Free energy of a spin-1 Heisenberg cluster of seven sites

Quantum spins a, b, c, d, e, f, g of size 1 have H = ΣJ S·S′ = a·b + b·c + b·d + b·e − 2 (a·d + a·e + c·f + c·g + d·e + f·g). With ħ and Boltzmann's constant 1, bound F = −T ln Z at T = 2.

Bounds are rounded outwards (lower ones down, upper ones up), and the gaps between them come from the printed numbers.

There are 3⁷ = 2187 states. With X = S(S + 1) = 2, the means mₙ of Hⁿ over them are m₁ = 0, m₂ = ΣJ²XX′/3 = (4×2² + 6×4×2²)/3 = 112/3 and, with five triangles, abd, abe, ade, bde and cfg, m₃ = (2/3)ΣΠ(JX) − ΣJ³XX′/6 = (2/3)(−3×16 − 2×64) − (−176)/6 = −88. Exact integer traces give the next ones as 33088/9, −659960/27, 5130448/9, −165365032/27.

Adding angular momenta, b·(a + c + d + e) ≥ −5, −2 d·(a + e) ≥ −4, −2 a·e ≥ −2, −2 f·(c + g) ≥ −4 and −2 c·g ≥ −2, so H ≥ −17. Likewise b·(a + c + d + e) ≤ 4, −2 (a·d + a·e + d·e) ≤ 6 and −2 (c·f + c·g + f·g) ≤ 6, so H ≤ 16.

Z/2187 is the mean over the spectrum of φ(x) = exp(−(1/2)x), whose derivatives alternate in sign. A Gauss, Radau or Lobatto rule replaces the spectrum by a few weighted nodes with the same first K moments. It fixes none, one or both of those two ends as nodes, and the others are the roots of an orthogonal polynomial. By Hermite's remainder it overestimates Z if it has a node at −17, and otherwise underestimates it.
K = 2: Radau gives (112/979) φ(−17) + (867/979) φ(112/51) ≈ 562.3 + 0.3, so F ≥ −28.046.
   Radau gives (48/55) φ(−7/3) + (7/55) φ(16) ≈ 2.803 + 4×10⁻⁵, so F ≤ −17.441.
K = 3: Lobatto gives 0.071794 φ(−17) + 0.8636 φ(19/88) + 0.06463 φ(16) ≈ 352.9 + 0.8 + 2×10⁻⁵, so F ≥ −27.118.
   Gauss, from the roots of 42x² + 99x − 1568, gives 0.4053 φ(−7.401) + 0.5947 φ(5.044) ≈ 16.40 + 0.05, so F ≤ −20.981.
K = 4: Radau, from the roots of 26661x² − 56223x − 733864, gives 0.03299 φ(−17) + 0.5264 φ(−4.297) + 0.4406 φ(6.406) ≈ 162.1 + 4.5 + 0.02, so F ≥ −25.613.
   Radau, from the roots of 4038x² + 23526x − 118067, gives 0.2892 φ(−9.055) + 0.6855 φ(3.229) + 0.02530 φ(16) ≈ 26.76 + 0.14 + 8×10⁻⁶, so F ≤ −21.964.
K = 5: Lobatto, from the roots of x² + 0.69977x − 28.132, gives 0.025449 φ(−17) + 0.4269 φ(−5.665) + 0.53562 φ(4.966) + 0.011984 φ(16) ≈ 125.08 + 7.25 + 0.04 + 4×10⁻⁶, so F ≥ −25.152.
   Gauss, from the roots of x³ + 6.019x² − 84.29x − 136.7, gives 0.12549 φ(−12.066) + 0.5621 φ(−1.501) + 0.3124 φ(7.548) ≈ 52.32 + 1.19 + 0.01, so F ≤ −23.340.
K = 6: Radau, from the roots of x³ − 0.77382x² − 69.962x + 50.264, gives 0.0170965 φ(−17) + 0.23535 φ(−8.3389) + 0.5240 φ(0.7180) + 0.2236 φ(8.395) ≈ 84.03 + 15.22 + 0.37 + 0.003, so F ≥ −24.584.
   Radau, from the roots of x³ + 9.74122x² − 62.6038x − 245.547, gives 0.0892847 φ(−13.0907) + 0.4996 φ(−2.969) + 0.4055 φ(6.318) + 0.005639 φ(16) ≈ 62.14 + 2.20 + 0.02 + 2×10⁻⁶, so F ≤ −23.709.

Twenty traces took 5 s. Gaps are relative to −T ln 2187 − F, which is 8.88 at the last row's midpoint, and some odd K are skipped.
K | F ≥ | F ≤ | gap
6 | −24.584 | −23.709 | 9.9%
7 | −24.441 | −24.090 | 4.0%
8 | −24.310 | −24.172 | 1.6%
9 | −24.283 | −24.236 | 0.53%
10 | −24.263 | −24.247 | 0.18%
12 | −24.2567 | −24.2554 | 0.015%
14 | −24.256179 | −24.256107 | 0.00081%
16 | −24.2561454 | −24.2561419 | 3.9×10⁻⁵%
For the lower bound at K = 6, the bond-by-bond floor −20 gives −25.279, and the floor −16.90 from a certified diagonalization gives −24.563.

The susceptibility has χT = tr M²e^(−H/T)/Z, with M = ΣSᶻ. The same rules bound that trace, on the spectrum weighted by M², and it is divided by the opposite bound on Z. The mean of M² over all states is ΣX/3 = 14/3, that of M²H is (2/9)ΣJXX′ = −64/9, and higher powers of H give 4816/27, −28048/27, 534448/27, −16448336/81. With K = 12:
T | F ≥ | F ≤ | χT ≥ | χT ≤
8 | −64.028 | −64.027 | 5.530 | 5.531
4 | −35.808 | −35.807 | 6.172 | 6.173
2 | −24.257 | −24.255 | 6.812 | 6.820
1 | −20.05 | −19.98 | 7.23 | 7.90
1/2 | −18.42 | −18.14 | 5.59 | 13.66